Choosing moments to bound the energy of a seven-site cluster with 13 bonds in the attractive Hubbard model

The seven sites have one orbital each, and the 13 bonds are 1–2–…–7, 1–3, 1–6, 2–6, 3–5, 3–6, 4–7 and 5–7. The Hamiltonian is H = −t Σ hᵢⱼ + U Σ nᵢ↑nᵢ↓, where hᵢⱼ = Σσ (c†ᵢσ cⱼσ + h.c.) hops along a bond. Here t = 1 and U = −6, so energies are in units of t.

E₀ is the lowest energy of this finite lattice model with seven electrons. Which of 10 families of constraints raise a lower bound on it most?

Bounds are rounded outwards (lower ones down, upper ones up), and in the table of candidates, shares between 1.5% and 2% are rounded down. Unless stated otherwise, gaps and percentages come from the printed numbers.

The one-electron levels are −3.878, −1.583, 0, 0.770, 1, 1.691 and 2, so seven free electrons leave an open shell, with one in the orbital at 0.770, at a total of −10.15. With the interaction, the best determinant found gives E₀ ≤ −22.8299, and a Lanczos vector of spin 1/2 over 1225 determinants gives E₀ ≤ −23.7201. Their difference, 0.8902, serves as the correlation energy.

A ground state chosen with total Sᶻ = ½ makes the matrix ⟨A†B⟩ positive semidefinite for A, B in any list of operators, and has ⟨A†(Σnᵢ − 7)⟩ = ⟨A†(Sᶻ − ½)⟩ = 0, so the least ⟨H⟩ under these conditions is a lower bound. The first list has 1, cᵢσ, nᵢ, nᵢ↑nᵢ↓, cᵢ↑cᵢ↓, the spins Sᵢ and their adjoints. Averaging over the four permutations of the sites that preserve H leaves 133 unknown moments, and the bound is −28.1527, which up to rounding is the free value plus U for three pairs. No state has the optimal moments found. They make site 3 empty, single and double with probabilities p₀ = 0.454, p₁ = 0.056 and p₂ = 0.490, for which Cauchy–Schwarz limits √(⟨h₁₃⟩² + ⟨h₂₃⟩² + ⟨h₃₄⟩² + ⟨h₃₅⟩² + ⟨h₃₆⟩²) to √(8p₁)(√p₀ + √p₂) = 0.92, yet they have √(0.734² + 0.734² + 1.117² + 0.813² + 0.071²) = 1.73.

At site 1 the equations of motion are
  [c₁↑, H] = −c₂↑ − c₃↑ − c₆↑ − 6n₁↓c₁↑,
  [n₁↓c₁↑, H] = −6n₁↓c₁↑ − (n₁↓c₂↑ − S⁻₁c₂↓ + c†₂↓c₁↑c₁↓) − (n₁↓c₃↑ − S⁻₁c₃↓ + c†₃↓c₁↑c₁↓) − (n₁↓c₆↑ − S⁻₁c₆↓ + c†₆↓c₁↑c₁↓).
They suggest some of these 10 candidates, each taken together with adjoints, spin-rotated images and i ↔ j:
- Hubbard operators: nᵢ↓cᵢ↑ on the 7 sites
- bond hops: c†ᵢσ cⱼσ′ on the 13 bonds
- bond pairs: cᵢσ cⱼσ′ on the 13 bonds
- charge-dressed electrons: nᵢcⱼ↑ on the 13 bonds
- pair-dressed holes: c†ⱼ↓cᵢ↑cᵢ↓ on the 13 bonds
- exchange operators: Sᵢ·Sⱼ on the 13 bonds
- spin twists: Sᵢ×Sⱼ on the 13 bonds
- distant charge dressings: nᵢcₖ↑ on the 8 pairs i, k two bonds apart
- distant pair dressings: c†ₖ↓cᵢ↑cᵢ↓ on the 8 pairs i, k two bonds apart
- two-site density matrices: ρ ⪰ 0 on the 13 bonds

Each round tries every candidate left. The table gives the share of the remaining gap that it closes, and the best is kept. A row ends when its family is kept. We stop after six rounds. Figures for sets whose bounds aren't printed use unrounded values.

candidate | round 1 | round 2 | round 3 | round 4 | round 5 | round 6
Hubbard operators | 69%
bond hops | 65% | 17% | 15% | 3% | 7% | 3%
bond pairs | 0% | 0% | <0.1% | 0% | 0% | 0%
charge-dressed electrons | 1% | 32%
pair-dressed holes | 0% | 21% | 47%
exchange operators | 0% | 0% | <0.1% | <0.1% | <0.1% | 0%
spin twists | 0% | 0% | <0.1% | <0.1% | <0.1% | 0%
distant charge dressings | 0% | 12% | 14% | 17% | 20%
distant pair dressings | 0% | 14% | 19% | 20%
two-site density matrices | 31% | 11% | 6% | 1.5% | 1% | 1%

round | added | moments | largest block | seconds for the kept set | E₀ ≥ | gap/correlation energy
1 | Hubbard operators | 187 | 11 | 0.08 | −25.0979 | 155%
2 | charge-dressed electrons | 513 | 19 | 0.2 | −24.6631 | 106%
3 | pair-dressed holes | 1001 | 30 | 1.3 | −24.2155 | 56%
4 | distant pair dressings | 1326 | 36 | 2.1 | −24.1164 | 45%
5 | distant charge dressings | 1441 | 38 | 3.5 | −24.0360 | 35%
6 | bond hops | 1693 | 38 | 5.4 | −24.0274 | 35%

The charge-dressed electrons work together with the Hubbard operators: they raise the bound by 0.030 in round 1, but by 0.4348 in round 2. Once the Hubbard operators are in, the gain from bond hops falls from 2.885 to 0.233. Leaving one family out of the final set multiplies its gap by 1.34 (Hubbard operators), 1.86 (charge-dressed electrons), 1.97 (pair-dressed holes), 1.29 (distant pair dressings), 1.20 (distant charge dressings) and 1.03 (bond hops).

Here are some uncertified moments of the optima found, beside the symmetry-averaged trial state's.

moment | round 1 | round 2 | round 6 | trial state
⟨n₁⟩ | 1.052 | 0.913 | 0.829 | 0.765
⟨n₃⟩ | 0.842 | 0.925 | 0.965 | 0.898
⟨n₄⟩ | 1.157 | 1.240 | 1.316 | 1.535
⟨n₅⟩ | 0.898 | 0.843 | 0.780 | 0.603
⟨n₁↑n₁↓⟩ | 0.444 | 0.364 | 0.309 | 0.265
⟨n₃↑n₃↓⟩ | 0.298 | 0.335 | 0.350 | 0.301
⟨n₄↑n₄↓⟩ | 0.475 | 0.521 | 0.559 | 0.672
⟨n₅↑n₅↓⟩ | 0.333 | 0.302 | 0.265 | 0.156
⟨h₁₂⟩ | 0.652 | 0.733 | 0.836 | 1.040
⟨h₁₃⟩ | 0.664 | 0.618 | 0.583 | 0.535
⟨h₃₄⟩ | 0.748 | 0.739 | 0.742 | 0.747
⟨h₃₅⟩ | 0.664 | 0.663 | 0.613 | 0.686
⟨h₃₆⟩ | 0.387 | 0.393 | 0.339 | 0.494

The mean occupations per one-electron orbital, each rounded on its own, are:

level | round 1 | round 2 | round 6 | trial state
−3.878 | 1.943 | 1.907 | 1.866 | 1.857
−1.583 | 1.853 | 1.782 | 1.735 | 1.734
0.000 | 1.298 | 1.452 | 1.561 | 1.683
0.770 | 0.867 | 0.903 | 0.835 | 0.921
1.000 | 0.726 | 0.547 | 0.411 | 0.246
1.691 | 0.158 | 0.186 | 0.242 | 0.186
2.000 | 0.154 | 0.224 | 0.350 | 0.373

With the multipliers checked in interval arithmetic, the families kept give −24.0274 ≤ E₀ ≤ −23.7201. For other values of U, here is the bracket with the first list and Hubbard operators, and the share of it that one more family closes.

U | −8 | −2 | 1 | 2 | 4 | 8 | 16
E₀ ≤ | −29.126 | −14.080 | −8.465 | −6.994 | −4.847 | −2.717 | −1.479
E₀ ≥ | −30.701 | −14.511 | −8.668 | −7.673 | −6.228 | −4.421 | −2.670
bond hops | 13% | 39% | 52% | 34% | 26% | 24% | 24%
bond pairs | 0% | 0% | 0.4% | 2% | 3% | 4% | 3%
charge-dressed electrons | 30% | 47% | 44% | 23% | 15% | 13% | 10%
pair-dressed holes | 21% | 30% | 27% | 15% | 8% | 5% | 4%
exchange operators | 0% | 0% | 0% | 0% | 0% | 0% | 0%
spin twists | 0% | 0% | 0% | 0% | 0% | 0% | 0%
distant charge dressings | 12% | 16% | 12% | 4% | 2% | 1% | 0.2%
distant pair dressings | 14% | 18% | 12% | 5% | 2% | 1% | 0.2%
two-site density matrices | 12% | 10% | 10% | 11% | 11% | 12% | 15%